Mean-field theory and entanglement in a compass model in a field on two triangles that share a side

Each site has a spin ½ with Pauli matrices X, Y, Z, and a string is a product of these. Is the lowest energy of a product of single-site states also a lower bound on the lowest eigenvalue E₀?
  (a) H = −2X₁X₂ − 2Y₁Y₃ − 2Z₂Z₃ − 2Y₂Y₄ − 2X₃X₄ − Y₁ − Y₂ − Y₃ − Y₄
  (b) H = −Z₁Z₂ − 2X₁X₃ − 2Y₂Y₃ − X₂X₄ − 2Z₃Z₄ − 2Y₁ − Y₂ − 2Y₃ − 2Y₄

Bounds are rounded outwards (lower ones down, upper ones up). Percentages come from the rounded numbers as printed.

(a) Such a product, with Bloch vectors (xᵢ, yᵢ, zᵢ), has the energy E = −2x₁x₂ − 2y₁y₃ − 2z₂z₃ − 2y₂y₄ − 2x₃x₄ − y₁ − y₂ − y₃ − y₄. Each vector has length at most 1, so with one Lagrange multiplier for each site,
  L = 3(x₁² + y₁²) + 3(x₂² + y₂² + z₂²) + 3(x₃² + y₃² + z₃²) + 3(x₄² + y₄²) ≤ 12,
and completing the squares gives
  2E + L + 4 = (1/3)(3x₁ − 2x₂)² + (5/3)x₂² + (1/3)(3x₃ − 2x₄)² + (5/3)x₄² + (1/3)(3z₂ − 2z₃)² + (5/3)z₃² + (1/3)(3y₁ − 2y₃ − 1)² + (5/3)(y₃ − 1)² + (1/3)(3y₂ − 2y₄ − 1)² + (5/3)(y₄ − 1)².
So every product of single-site states, and every mixture of them, has E ≥ −(12 + 4)/2 = −8.

Now allow entanglement, and start from the state with Y₁ = Y₂ = Y₃ = Y₄ = 1. With c = cos θ and s = sin θ, U = exp(iθG/2) has U†PU = cP + i·sPG if P anticommutes with G. Apply U in turn for
  G = X₂Z₃, c₁ = 24/25, s₁ = −7/25
  G = X₃Z₄, c₂ = 24/25, s₂ = 7/25
  G = Z₁X₂, c₃ = 24/25, s₃ = 7/25
Only products of the fixed strings have nonzero means in the starting state, so ⟨X₁X₂⟩ = s₃ = 7/25, ⟨Y₁Y₃⟩ = ⟨Y₂Y₄⟩ = c₁c₂c₃ = 13824/15625, ⟨Z₂Z₃⟩ = −s₁c₂c₃ = 4032/15625, ⟨X₃X₄⟩ = s₂ = 7/25, ⟨Y₁⟩ = c₃ = 24/25, ⟨Y₂⟩ = c₁c₃ = 576/625, ⟨Y₃⟩ = c₁c₂ = 576/625, ⟨Y₄⟩ = c₂ = 24/25. This gives ⟨H⟩ = −2·(7/25) − 2·(13824/15625) − 2·(4032/15625) − 2·(13824/15625) − 2·(7/25) − 24/25 − 576/625 − 576/625 − 24/25 ≤ −8.9382. That is 12% deeper than the bound on products. So mean-field theory gives no lower bound, and every ground state is entangled.

On any set of mutually anticommuting strings P, Σ⟨P⟩² ≤ 1, because the operator Σ⟨P⟩P has the mean Σ⟨P⟩² and squares to that same number. These inequalities can be added with weights. The weighted sets
  1 × {X₁X₂, Y₁}
  1 × {X₁X₂, Z₂Z₃, Y₂}
  2 × {X₁X₂, Y₁Y₃, Z₂Z₃}
  1 × {Z₂Z₃, X₃X₄, Y₃}
  1 × {X₃X₄, Y₄}
  2 × {Z₂Z₃, Y₂Y₄, X₃X₄}
add up to 4⟨X₁X₂⟩² + 2⟨Y₁Y₃⟩² + 6⟨Z₂Z₃⟩² + 2⟨Y₂Y₄⟩² + 4⟨X₃X₄⟩² + ⟨Y₁⟩² + ⟨Y₂⟩² + ⟨Y₃⟩² + ⟨Y₄⟩² ≤ 8. By Cauchy–Schwarz, with each squared coupling divided by its coefficient in that sum,
  ⟨H⟩² ≤ 8·(4/4 + 4/2 + 4/6 + 4/2 + 4/4 + 1 + 1 + 1 + 1) = 256/3,
so all states have ⟨H⟩ ≥ −16√3/3 ≥ −9.2377.

Hence −9.2377 ≤ E₀ ≤ −8.9382, a gap of 3.4% of the trial energy's depth below the spectrum's mean (at 0). Numerically (uncertified) E₀ ≈ −8.9723, so the lower bound has 89% of the slack.

(b) Here E = −z₁z₂ − 2x₁x₃ − 2y₂y₃ − x₂x₄ − 2z₃z₄ − 2y₁ − y₂ − 2y₃ − 2y₄. With
  L = 2(x₁² + y₁² + z₁²) + 3(x₂² + y₂² + z₂²) + 4(x₃² + y₃² + z₃²) + 2(x₄² + y₄² + z₄²) ≤ 11,
we have
  2E + L + 7 = 2(x₁ − x₃)² + 2x₃² + 2(y₁ − 1)² + 2(y₄ − 1)² + 2(−z₃ + z₄)² + 2z₃² + (1/2)(−x₂ + 2x₄)² + (5/2)x₂² + (1/2)(2z₁ − z₂)² + (5/2)z₂² + (−y₂ + 2y₃ − 1)² + 2(y₂ − 1)².
So every product of single-site states has E ≥ −(11 + 7)/2 = −9.

Now allow entanglement, and start from the state with Y₁ = Y₂ = Y₃ = Y₄ = 1. Apply U in turn for
  G = X₃Z₄, c₁ = 24/25, s₁ = −7/25
  G = Z₁X₃, c₂ = 24/25, s₂ = 7/25
  G = X₁Z₂, c₃ = 40/41, s₃ = −9/41
Then ⟨Z₁Z₂⟩ = −c₂s₃ = 216/1025, ⟨X₁X₃⟩ = s₂ = 7/25, ⟨Y₂Y₃⟩ = c₁c₂c₃ = 4608/5125, ⟨X₂X₄⟩ = s₁s₂s₃ = 441/25625, ⟨Z₃Z₄⟩ = −s₁c₂ = 168/625, ⟨Y₁⟩ = c₂c₃ = 192/205, ⟨Y₂⟩ = c₃ = 40/41, ⟨Y₃⟩ = c₁c₂ = 576/625, ⟨Y₄⟩ = c₁ = 24/25. This gives ⟨H⟩ = −216/1025 − 2·(7/25) − 2·(4608/5125) − 441/25625 − 2·(168/625) − 2·(192/205) − 40/41 − 2·(576/625) − 2·(24/25) ≤ −9.7357. That is 8.2% deeper than the bound on products, so the ground state is entangled.

The weighted sets
  2 × {Z₁Z₂, X₁X₃, Y₁}
  1 × {Z₁Z₂, X₂X₄, Y₂}
  2 × {X₁X₃, Y₂Y₃, Z₃Z₄}
  2 × {X₁X₃, Z₃Z₄, Y₃}
  2 × {X₂X₄, Z₃Z₄, Y₄}
add up to 3⟨Z₁Z₂⟩² + 6⟨X₁X₃⟩² + 2⟨Y₂Y₃⟩² + 3⟨X₂X₄⟩² + 6⟨Z₃Z₄⟩² + 2⟨Y₁⟩² + ⟨Y₂⟩² + 2⟨Y₃⟩² + 2⟨Y₄⟩² ≤ 9. By Cauchy–Schwarz,
  ⟨H⟩² ≤ 9·(1/3 + 4/6 + 4/2 + 1/3 + 4/6 + 4/2 + 1 + 4/2 + 4/2) = 99,
so all states have ⟨H⟩ ≥ −3√11 ≥ −9.9499.

Hence −9.9499 ≤ E₀ ≤ −9.7357, a gap of 2.2% of the trial energy's depth below the spectrum's mean (at 0). Numerically E₀ ≈ −9.8407, so the lower bound has 51% of the slack.